Three-photon Rabi model with a Kerr term: can a converged truncation be trusted?

A doublet (σz = ±1, σ₊ = σ₋† = |↑⟩⟨↓|) couples to an untruncated oscillator a. In units of a's quantum,
H = a†a + 0.5σz + 0.0006a†²a² + 0.02(a³ + a†³)(σ₊ + σ₋).
Among the states that H connects to |0,↓⟩ (no quanta), the lowest level seems to settle when a few are kept. Is that plateau the sector's ground energy?

Bounds are rounded outwards (lower ones down, upper ones up). Gaps and percentages come from the printed numbers, and the percentage for the plateau is rounded up.

a³σ₊ annihilates |0,↓⟩, and a†³σ₊ and a†³σ₋ alternately generate |0,↓⟩, |3,↑⟩, |6,↓⟩, |9,↑⟩, |12,↓⟩, …. In this chain d(n) = ⟨n|H|n⟩ and β(n) = ⟨n−1|H|n⟩², counting sites from 0.
|6j,↓⟩: d(2j) = 6j − 0.5 + 0.0006(6j)(6j−1) = 0.0216j² + 5.9964j − 0.5, β(2j) = 0.0004(6j)(6j−1)(6j−2).
|6j+3,↑⟩: d(2j+1) = (6j+3) + 0.5 + 0.0006(6j+3)(6j+2) = 0.0216j² + 6.018j + 3.5036, β(2j+1) = 0.0004(6j+3)(6j+2)(6j+1).
Thus d = −0.5, 3.5036, 5.518, 9.5432, 11.5792, 15.626, 17.6836, 21.752, … and β = 0, 0.0024, 0.048, 0.2016, 0.528, 1.092, 1.9584, 3.192, ….

Cut after sites 1, 2, 3, 4, 6 and 8, the chain gives the upper bounds −0.50059937, −0.50060056, −0.50060057, −0.50060057, −0.50060057 and −0.50060057.

Further along, a flat wave of alternating sign has about this energy:
n | (d(n) + d(n+1))/2 | β(n+1) | β(n+2) | mean d minus both √β
2 | 7.5306 | 0.2016 | 0.528 | 6.35
4 | 13.6026 | 1.092 | 1.9584 | 11.2
10 | 32.0778 | 13.0944 | 17.136 | 24.3
20 | 63.7338 | 95.3064 | 109.824 | 43.5
40 | 130.2858 | 726.2904 | 781.2 | 75.4
100 | 355.8618 | 11017.3224 | 11348.928 | 144
200 | 818.2218 | 87266.6424 | 88577.808 | 225
400 | 2066.9418 | 694661.2824 | 699875.568 | 397

For any weight q > 0, a link can lower the energy by at most qψ(n)² + (β/q)ψ(n−1)², by a completed square. So H ≥ diag R, with R(n) = d(n) − q(n) − β(n+1)/q(n+1) and q(0) = 0. The weights q(2j) = 0.0005(6j)(6j−1) and q(2j+1) = 0.0005(6j+3)(6j+2) give
R(2j) = 0.0216j² + 5.9964j − 0.5 − 0.0005(6j)(6j−1) − 0.8(6j+1) = 0.0036j² + 1.1994j − 1.3,
R(2j+1) = 0.0216j² + 6.018j + 3.5036 − 0.0005(6j+3)(6j+2) − 0.8(6j+4) = 0.0036j² + 1.203j + 0.3006.
So the lowest energy is E ≥ R(0) = −1.3.

Now keep up to 5 sites exact. Beyond site 4, R(n) ≥ R(6) = 2.3306 ≥ x = −0.50062, so there the pivots of H − x, eliminated inwards by p(n) = d(n) − x − β(n+1)/p(n+1), are at least q(n). From q(5) = 0.105, rounding down:
p(4): 12.07982 − 1.092/0.105 → 1.67982
p(3): 10.04382 − 0.528/1.67982 → 9.7295
p(2): 6.01862 − 0.2016/9.7295 → 5.99789
p(1): 4.00422 − 0.048/5.99789 → 3.99621
p(0): 0.00062 − 0.0024/3.99621 → 0.00001
All are positive, so E ≥ −0.50062. Each row below is a separate certificate, whose pivots keep more digits than the worked ones. With S = d(0) − E ≈ 6.01e-4:
last site kept | lower (pivots) | upper (chain cut there) | gap/S | time
1 | −0.5030 | −0.5005 | 4.2 | 6 ms
2 | −0.500618 | −0.500600 | 0.030 | 5 ms
3 | −0.500600587 | −0.500600570 | 2.8e-5 | 6 ms
4 | −0.5006005709 | −0.5006005707 | 3.3e-7 | 5 ms

So the plateau is the lowest level, to within 0.0002% of S. The last trial state peaks on site 0, |0,↓⟩, with ⟨a†a⟩ ≈ 4.52e-4 and ⟨σz⟩ ≈ −1.000 (uncertified). The first bound is short by 133012% of S.